Thermal correlation of the spin-½ Kitaev–Heisenberg model on the hyperhoneycomb lattice at T = 12

The infinite hyperhoneycomb lattice has sites A, B, C and D in each cell (x,y,z). With a bare letter meaning cell 0, the bonds of type 1 are the translates of A–B and C–D; those of type 2 are the translates of A–B(0,−1,0) and C–D(−1,0,0); those of type 3 are the translates of A–D(0,0,−1) and B–C. Each site has Pauli matrices X, Y, Z, and H is the sum of 2 XᵢXⱼ − YᵢYⱼ − ZᵢZⱼ over bonds of type 1, −XᵢXⱼ + 2 YᵢYⱼ − ZᵢZⱼ over bonds of type 2 and −XᵢXⱼ − YᵢYⱼ + 2 ZᵢZⱼ over bonds of type 3. Bound ⟨X₁X₂⟩, where spin 1 is on A and spin 2 is on B, in any equilibrium state at temperature T = 12 that has all of H's symmetries.

Bounds are rounded outwards (lower ones down, upper ones up), unless marked "about". Gaps come from the printed numbers.

In equilibrium no local operator a can lower the free energy, which gives the energy–entropy balance ⟨a†[H,a]⟩/T ≥ ⟨a†a⟩ ln(⟨a†a⟩/⟨aa†⟩). The right side is convex, and so at least its tangent (1 + t)⟨a†a⟩ − c⟨aa†⟩ whenever c ≥ eᵗ.

Number the nearby sites 3 = B(0,−1,0), 4 = D(0,0,−1), 5 = A(0,1,0), 6 = C. Then [H, X₁] = 2iZ₁Y₂ − 2iY₁Z₂ − 4iZ₁Y₃ − 2iY₁Z₃ + 2iZ₁Y₄ + 4iY₁Z₄ and [H, Z₁] = −4iY₁X₂ − 2iX₁Y₂ + 2iY₁X₃ + 4iX₁Y₃ + 2iY₁X₄ − 2iX₁Y₄, and so on. Symmetry, with complex conjugation, reduces the averages needed below to m₁ = ⟨X₁X₂⟩, m₂ = ⟨Y₁Y₂⟩, m₃ = ⟨Z₁Z₂⟩, m₄ = ⟨X₁X₄⟩, m₅ = ⟨Z₁Z₄⟩, m₆ = ⟨X₂X₃⟩, m₇ = ⟨Y₂Y₄⟩, m₈ = ⟨Z₂Z₃⟩, m₉ = ⟨Z₂Z₄⟩ and m₁₀ = ⟨X₂X₄⟩. Each inequality is scaled to whole numbers.

For a lower bound:
a = −iY₂ + X₁Z₂ + iY₁ − Z₁X₂ has ⟨a†a⟩ = 4 − 4m₁ − 4m₂ − 4m₃, ⟨aa†⟩ = 4 + 4m₁ − 4m₂ + 4m₃ and ⟨a†[H,a]⟩ = 8 − 24m₁ + 16m₄ − 16m₅ + 8m₆ − 8m₇ − 8m₈ + 16m₉ − 8m₁₀, and with t = 1, c = 11/4 gives 11 + 51m₁ − 9m₂ + 57m₃ + 4m₄ − 4m₅ + 2m₆ − 2m₇ − 2m₈ + 4m₉ − 2m₁₀ ≥ 0.
a = −iY₂ + X₁Z₂ − iY₁ + Z₁X₂ has ⟨a†a⟩ = 4 − 4m₁ + 4m₂ + 4m₃, ⟨aa†⟩ = 4 + 4m₁ + 4m₂ − 4m₃ and ⟨a†[H,a]⟩ = 24 − 40m₁ + 32m₂ + 32m₃ + 16m₄ − 16m₅ − 24m₆ + 8m₇ + 8m₈ − 16m₉ − 8m₁₀, and with t = 3/2, c = 9/2 gives 15 + 37m₁ + 16m₂ − 38m₃ + 2m₄ − 2m₅ − 3m₆ + m₇ + m₈ − 2m₉ − m₁₀ ≥ 0.
a = Z₂ − iX₁Y₂ − iY₁X₂ + Z₁ has ⟨a†a⟩ = 4 − 4m₁ + 4m₂ + 4m₃, ⟨aa†⟩ = 4 + 4m₁ − 4m₂ + 4m₃ and ⟨a†[H,a]⟩ = 24 − 40m₁ + 32m₂ + 32m₃ + 16m₄ − 16m₅ − 24m₆ + 8m₇ + 8m₈ − 16m₉ − 8m₁₀, and with t = 3/2, c = 9/2 gives 15 + 37m₁ − 38m₂ + 16m₃ + 2m₄ − 2m₅ − 3m₆ + m₇ + m₈ − 2m₉ − m₁₀ ≥ 0.
Added with weights 9, 15, 4, these make 384 + 1162m₁ + 7m₂ + 7m₃ + 74m₄ − 74m₅ − 39m₆ + m₇ + m₈ − 2m₉ − 37m₁₀ ≥ 0. As no m exceeds 1 in size, m₁ ≥ −313/581, about −0.539.

For an upper bound:
a = Z₂ + iX₁Y₂ + iY₁X₂ + Z₁ has ⟨a†a⟩ = 4 + 4m₁ − 4m₂ + 4m₃, ⟨aa†⟩ = 4 − 4m₁ + 4m₂ + 4m₃ and ⟨a†[H,a]⟩ = −24 − 40m₁ + 32m₂ − 16m₃ + 16m₄ − 16m₅ + 24m₆ − 8m₇ + 8m₈ − 16m₉ + 8m₁₀, and with t = 1/4, c = 9/7 gives −39 − 283m₁ + 269m₂ − 25m₃ + 28m₄ − 28m₅ + 42m₆ − 14m₇ + 14m₈ − 28m₉ + 14m₁₀ ≥ 0.
a = Z₂ + iX₁Y₂ − iY₁X₂ − Z₁ has ⟨a†a⟩ = 4 + 4m₁ + 4m₂ − 4m₃, ⟨aa†⟩ = 4 − 4m₁ − 4m₂ − 4m₃ and ⟨a†[H,a]⟩ = −8 − 24m₁ + 16m₃ + 16m₄ − 16m₅ − 8m₆ + 8m₇ − 8m₈ + 16m₉ + 8m₁₀, and with t = 1/2, c = 5/3 gives −22m₁ − 19m₂ + m₃ + 2m₄ − 2m₅ − m₆ + m₇ − m₈ + 2m₉ + m₁₀ ≥ 0.
The positive operator (1 − X₂X₄)(1 − X₁X₄) gives 1 + m₁ − m₄ − m₁₀ ≥ 0.
Added with weights 1, 14, 27, these make −12 − 564m₁ + 3m₂ − 11m₃ + 29m₄ − 56m₅ + 28m₆ + m₁₀ ≥ 0. As no m exceeds 1 in size, m₁ ≤ 29/141, about 0.206.

Imposing this for every a on k connected sites, at 12 equally spaced t up to ±0.6875, with stationarity and positive density matrices on k + 1 sites, is a semidefinite program. Gaps are relative to the size of a 14-site cluster's uncertified −0.16.
k | shapes of k sites | unknown averages | m₁ ≥ | m₁ ≤ | gap | time
1 | 1 | 5 | −1.000 | 1.000 | 1250% | 0.09 s
2 | 2 | 10 | −0.371 | −0.043 | 205% | 0.2 s
3 | 2 | 114 | −0.248 | −0.093 | 97% | 2 s

At k = 3, the range is [−0.708, 0.708] without the balance inequalities, [−0.619, −0.085] with only the negative t, [−0.248, −0.083] with only the positive t, and [−0.255, −0.092] with four t up to ±0.5625. Leaving out stationarity changes neither end by as much as 0.001. At other temperatures, with the t spaced to suit, it is [−0.047, −0.037] at T = 48, [−0.104, −0.065] at T = 24, [−0.539, −0.079] at T = 6 and [−0.673, −0.003] at T = 3.